A ground-state bootstrap for a spin-½ chain with XX, XZ, ZX and Z terms

Each site n ∈ ℤ has a spin ½, with Pauli matrices Xₙ, Yₙ, Zₙ, and

H = Σₙ [XₙXₙ₊₁ + 0.5 (XₙZₙ₊₁ + ZₙXₙ₊₁) − 2 Zₙ].

Without a trial state, bound ⟨XₙXₙ₊₁⟩ and the energy per site, e, in every translation-invariant ground state.

Bounds are rounded outwards (lower ones down, upper ones up). Widths and percentages come from the printed bounds.

A ground state is stationary and no local operator A can lower its energy, so ⟨[H, A]⟩ = 0 and ⟨A†[H, A]⟩ ≥ 0. Here

[H, Xₙ] = 2i(−2Yₙ + 0.5Xₙ₋₁Yₙ + 0.5YₙXₙ₊₁),
[H, Yₙ] = 2i(2Xₙ − 0.5Xₙ₋₁Xₙ + Xₙ₋₁Zₙ + 0.5Zₙ₋₁Zₙ − 0.5XₙXₙ₊₁ + ZₙXₙ₊₁ + 0.5ZₙZₙ₊₁),
[H, Zₙ] = 2i(−Xₙ₋₁Yₙ − 0.5Zₙ₋₁Yₙ − YₙXₙ₊₁ − 0.5YₙZₙ₊₁).

A semidefinite program over locally translation-invariant density matrices on three spins gives only ⟨XₙXₙ₊₁⟩ ≥ −1. Each line adds one equation, or the real part of one inequality, rescaled and with its strings translated to the origin. It was picked for its gain and brevity, from up to 12 violated ones tried at that step. Its value at the previous optimum and the program's new bound follow. Any last steps that gained almost nothing are left out.
- A = 2X₁ + iY₁: ⟨4X₁ + 10Z₁ − 2X₁X₂ − 3X₁Z₂ − 3Z₁X₂⟩ ≥ 8 (was 2.00), and now ⟨XₙXₙ₊₁⟩ ≥ −0.717.
- A = X₁Y₂: ⟨X₁ − 2Z₁ − 4X₁X₂ + 4Y₁Y₂ + X₁X₂X₃ − X₁Y₂Y₃ − 2X₁Z₂X₃ − X₁Z₂Z₃⟩ = 0 (was 2.54), and now ⟨XₙXₙ₊₁⟩ ≥ −0.555.
- A = 2X₁ + 2iY₁ + Z₁: ⟨8X₁ − 24Z₁ + 16X₁X₂ + 9X₁Z₂ + 9Z₁X₂ − 4Z₁Z₂⟩ ≤ −32 (was −29.14), and now ⟨XₙXₙ₊₁⟩ ≥ −0.472.

Starting afresh from ⟨XₙXₙ₊₁⟩ ≤ 1:
- A = Z₁X₂ + iZ₁Y₂: ⟨2X₁ + 8Z₁ − 8X₁X₂ − X₁Z₂ − 5Z₁X₂ + 4X₁X₂Z₃ + 2Z₁X₂Z₃⟩ ≥ 8 (was −8.00), and now ⟨XₙXₙ₊₁⟩ ≤ 0.079.
- A = Y₁X₂: ⟨X₁ − 2Z₁ − 4X₁X₂ + 4Y₁Y₂ + X₁X₂X₃ − 2X₁Z₂X₃ − Y₁Y₂X₃ − Z₁Z₂X₃⟩ = 0 (was −2.03), and now ⟨XₙXₙ₊₁⟩ ≤ −0.021.
- A = Y₁: ⟨2X₁ − X₁X₂ + X₁Z₂ + Z₁X₂ + Z₁Z₂⟩ = 0 (was −0.97), and now ⟨XₙXₙ₊₁⟩ ≤ −0.060.
- A = Y₁Z₂: ⟨Z₁ + 4X₁Z₂ − X₁X₂Z₃ + 2X₁Z₂Z₃ − 2Y₁Y₂X₃ − Y₁Y₂Z₃ + Z₁Z₂Z₃⟩ = 0 (was 0.63), and now ⟨XₙXₙ₊₁⟩ ≤ −0.077.

Starting afresh from e ≤ 2.444:
- A = X₁X₂ + 2iY₁X₂: ⟨4X₁ + 20Z₁ − 8X₁X₂ − 3X₁Z₂ − 7Z₁X₂ − 8Z₁Z₂ + 2Z₁Z₂X₃⟩ ≥ 8 (was −32.01), and now e ≤ 0.035.
- A = 2X₁ + 2iY₁ + X₁Z₂: ⟨8X₁ + 10Z₁ − 10X₁X₂ − 7X₁Z₂ − 4Y₁Y₂ − 6Z₁X₂ + 8Z₁Z₂ + 2X₁Z₃ − 2X₁Z₂Z₃⟩ ≥ 16 (was −6.36), and now e ≤ −1.429.
- A = 2X₁X₂ + 2iX₁Y₂ + X₁Z₂: ⟨4X₁ − 32Z₁ + 8X₁X₂ + 9X₁Z₂ − 4Z₁X₂ + 16Z₁Z₂ + 2X₁Z₂X₃ − 4X₁Z₂Z₃⟩ ≤ −16 (was −4.61), and now e ≤ −1.721.

The state may be averaged over complex conjugation and over the Pauli strings that commute with H, which settles many equations. With the remaining ones that fit the window (for single strings A within it), and the inequalities of all A on k adjacent spins, the bounds are as follows. Widths are those of e, relative to the estimate |e| ≈ 2.28386 from the trial state below.

spins | k | equations | ⟨XₙXₙ₊₁⟩ | e | width / |e| | time
3 | 2 | 5 | −0.373 to −0.102 | −2.324 to −2.191 | 5.8% | 0.07 s
4 | 3 | 22 | −0.250 to −0.182 | −2.297 to −2.274 | 1.0% | 0.6 s
5 | 3 | 92 | −0.226 to −0.193 | −2.28721 to −2.2790 | 0.36% | 2 s
6 | 3 | 376 | −0.221 to −0.205 | −2.2858 to −2.2825 | 0.14% | 39 s

A matrix-product state of bond dimension 16 has ⟨XₙXₙ₊₁⟩ = −0.2121 and proves e ≤ −2.28386. On five spins:

conditions | ⟨XₙXₙ₊₁⟩
equations only | −0.621 to 0.777
equations, k = 1 | −0.351 to −0.141
equations, k = 2 | −0.281 to −0.186
equations, k = 3 | −0.226 to −0.193
e ≤ −2.28386 only | −0.285 to −0.175
equations, k = 3, e ≤ −2.28386 | −0.226 to −0.210

The interval from commutators, of width 0.033, is 3.3 times narrower than the one from the trial energy, of width 0.110. On five spins positivity alone gives e ≥ −2.28809, and commutators raise that to −2.28721, closing about 21% of its gap to −2.28386. Without a trial state, the best bounds are −0.221 ≤ ⟨XₙXₙ₊₁⟩ ≤ −0.205 and −2.2858 ≤ e ≤ −2.2825. They come from the first table's row for six spins. The programs' certificates are not printed.